Bose–Hubbard model on the kagome lattice at fixed chemical potential: moment bootstrap

Each site of the infinite kagome lattice (corner-sharing triangles) holds any number of bosons, n = b†b. A site has 4 neighbours.
H = −Σ_⟨ij⟩ (b_i†b_j + h.c.) + 4 Σ n_i(n_i − 1) − 3 Σ n_i.
Bound e, the lowest energy per site over all particle numbers.

Bounds and proved ranges are rounded outwards (lower ends down, upper ends up). Gaps come from the rounded bounds.

For a first lower bound, dropping (b_i − b_j)†(b_i − b_j) ≥ 0 from every bond leaves 4n(n − 1) − 7n on each site. For n = 0, 1, 2, … this convex function starts 0, −7, −6, 3, so e ≥ −7.

Trial states give the upper bounds −4.635 from a mean-field product with ⟨n⟩ = 1.18 and |⟨b⟩| = 0.97; −4.698 from a product of clusters of 3 sites.

The bootstrap works with the moments of a large periodic lattice's ground state, which stays a ground state when averaged over the space group, complex conjugation and the global phase. Let 1 be a neighbour of site 0, and average over the choices. Then
e = −3⟨n⟩ + 4⟨b†²b²⟩ − 4⟨b₀†b₁⟩.
Minimizing this under constraints that the ground state obeys gives a lower bound. For any operators O, the matrix ⟨O†O′⟩ is positive (positivity), and ⟨[H, O]⟩ = 0 (stationarity). As no O can lower the energy, the matrix G(O, O′) = ½⟨O†[H, O′] + O′†[H, O]⟩ is positive too (stability). For example,
G(b, b) = 3⟨n⟩ − 8⟨b†²b²⟩ + 4⟨b₀†b₁⟩
G(b†, b†) = −3 + 13⟨n⟩ + 8⟨b†²b²⟩ − 4⟨b₀†b₁⟩
G(n, n) = 4⟨b₀†b₁⟩
G(b², b²) = −2⟨b†²b²⟩ − 16⟨b†³b³⟩ + 8⟨b₀†²b₀b₁⟩
G(b†b², b†b²) = −5⟨b†²b²⟩ − 21⟨b†³b³⟩ − 8⟨b†⁴b⁴⟩ + 8⟨b₀†²b₀b₁⟩ + 4⟨b₀†³b₀²b₁⟩
G(b†², b†²) = 4 + 104⟨n⟩ + 98⟨b†²b²⟩ + 16⟨b†³b³⟩ − 16⟨b₀†b₁⟩ − 8⟨b₀†²b₀b₁⟩
G(b, b†b²) = −5⟨b†²b²⟩ − 8⟨b†³b³⟩ + 4⟨b₀†²b₀b₁⟩

The first rung is positivity for the operators 1, b₀², b₀³, and b, b† and n on site 0 and its 4 neighbours. Later rungs add stationarity and stability, which grow with the moments in use, and these groups of operators with their adjoints (not counting any that the first rung has):
hops (8 operators): b_i†b_j, n_j on bonds at site 0
far (44 operators): b within three steps
two-step (28 operators): b_i†b_k for two-step paths that contain site 0, other than the hops
cubics (42 operators): b_i, n_i b_i, n_i b_j, b_i†b_j² on the hops' bonds
pairs (17 operators): b_i², b_i b_j there
quartics (25 operators): b_i†²b_i², b_i†²b_i b_j, n_i n_j there
integers: ⟨O†(n₀ − m)(n₀ − m − 1)O′⟩ is positive, for m = 0…3 and O of degree 2 or less
Each dual certificate is checked in interval arithmetic. Its residual is controlled by a priori bounds ⟨b†ᵏbᵏ⟩ ≤ 1.9, 1.7, 1.3, 1.2, … for k = 1, 2, …, which follow from G(bᵏ, bᵏ) ≥ 0.

Each row keeps the earlier constraints. Where there was a choice, the first column shows the gap that each candidate would leave, and the best was taken. Gaps to −4.698 are relative to the size of the best trial state's hopping energy, which is 3.78.
gap if added | added | moments | largest matrix | e ≥ | gap | seconds (other candidates excluded)
– | first rung | 9 | 6 | −7.563 | 76% | 0.02
– | stationarity and stability | 15 | 6 | −7.563 | 76% | 0.02
hops 17%, far 76%, two-step 27%, cubics 18%, pairs 76%, quartics 54%, integers 61% | hops | 58 | 14 | −5.343 | 17% | 0.03
far 17%, two-step 14%, cubics 12%, pairs 13%, quartics 10%, integers 17% | quartics | 154 | 39 | −5.076 | 10% | 0.08
far 10%, two-step 7.5%, cubics 9.3%, pairs 10%, integers 9.7% | two-step | 368 | 67 | −4.980 | 7.5% | 0.3
far 7.4%, cubics 6.6%, pairs 7.3%, integers 7.4% | cubics | 509 | 67 | −4.948 | 6.6% | 0.5
far 5.4%, pairs 6.6%, integers 6.6% | far | 848 | 67 | −4.902 | 5.4% | 2
pairs 5.4%, integers 5.4% | integers | 861 | 67 | −4.901 | 5.4% | 3
– | pairs | 861 | 67 | −4.901 | 5.4% | 3
The last rung has 104 stationarity equations. Its gap is 10%* without quartics, 9.9% without stability, 7.2% without cubics, 7.1% without hops, 6.6% without two-step, 6.6% without far, 5.5% without stationarity and still 5.4% without integers or without pairs. An asterisk means that the solver stalled short of the optimum, and the entry is the best that was certified with those constraints or some of them.

Some optimal moments of the first and last rungs follow. They are uncertified, and quantities at an optimum use their unrounded values. Extremizing a moment on the last rung, with the energy held below the best trial state's, proves a range for it. A dash marks a first-rung moment that isn't in e.
moment | first rung | last rung | proved range
⟨n⟩ | 1.38 | 1.19 | 1.07 to 1.30
⟨b†²b²⟩ | 0.52 | 0.64 | 0.42 to 0.80
⟨b₀†b₁⟩ | 1.38 | 0.96 | 0.78 to 1.06
⟨n₀n₁⟩ | – | 1.36 | 1.09 to 1.59
⟨b†³b³⟩ | – | 0.13 | 0.05 to 0.19
At the last optimum, G(b, b†b²)² ≤ G(b, b) G(b†b², b†b²) reads 0.991² ≤ 2.36 × 1.46. The density is strictly between 1 and 2, which excludes a Mott insulator of integer filling. In all, −4.901 ≤ e ≤ −4.698. Fitted to the last rung's moments, the operator A ≈ b₀ + 1.08n₀b₀ − 0.4 Σ_j b_j + 0.043n₀ Σ_j b_j − 0.15 Σ_j n_j b_j has ⟨A†A⟩ = 0.0031 before rounding, against 1.2 for its first term alone, so its square is a nearly tight constraint.

With stationarity, stability, hops, quartics and two-step added, at other chemical potentials:
coefficient of Σ n | e ≥ | trial state's e | ⟨n⟩
1 | −1.23 | −1.02 | 0.42 to 0.82
−1 | −2.87 | −2.58 | 0.66 to 1.09
−5 | −7.64 | −7.32 | 1.20 to 1.61
−7 | −10.84 | −10.47 | 1.47 to 1.88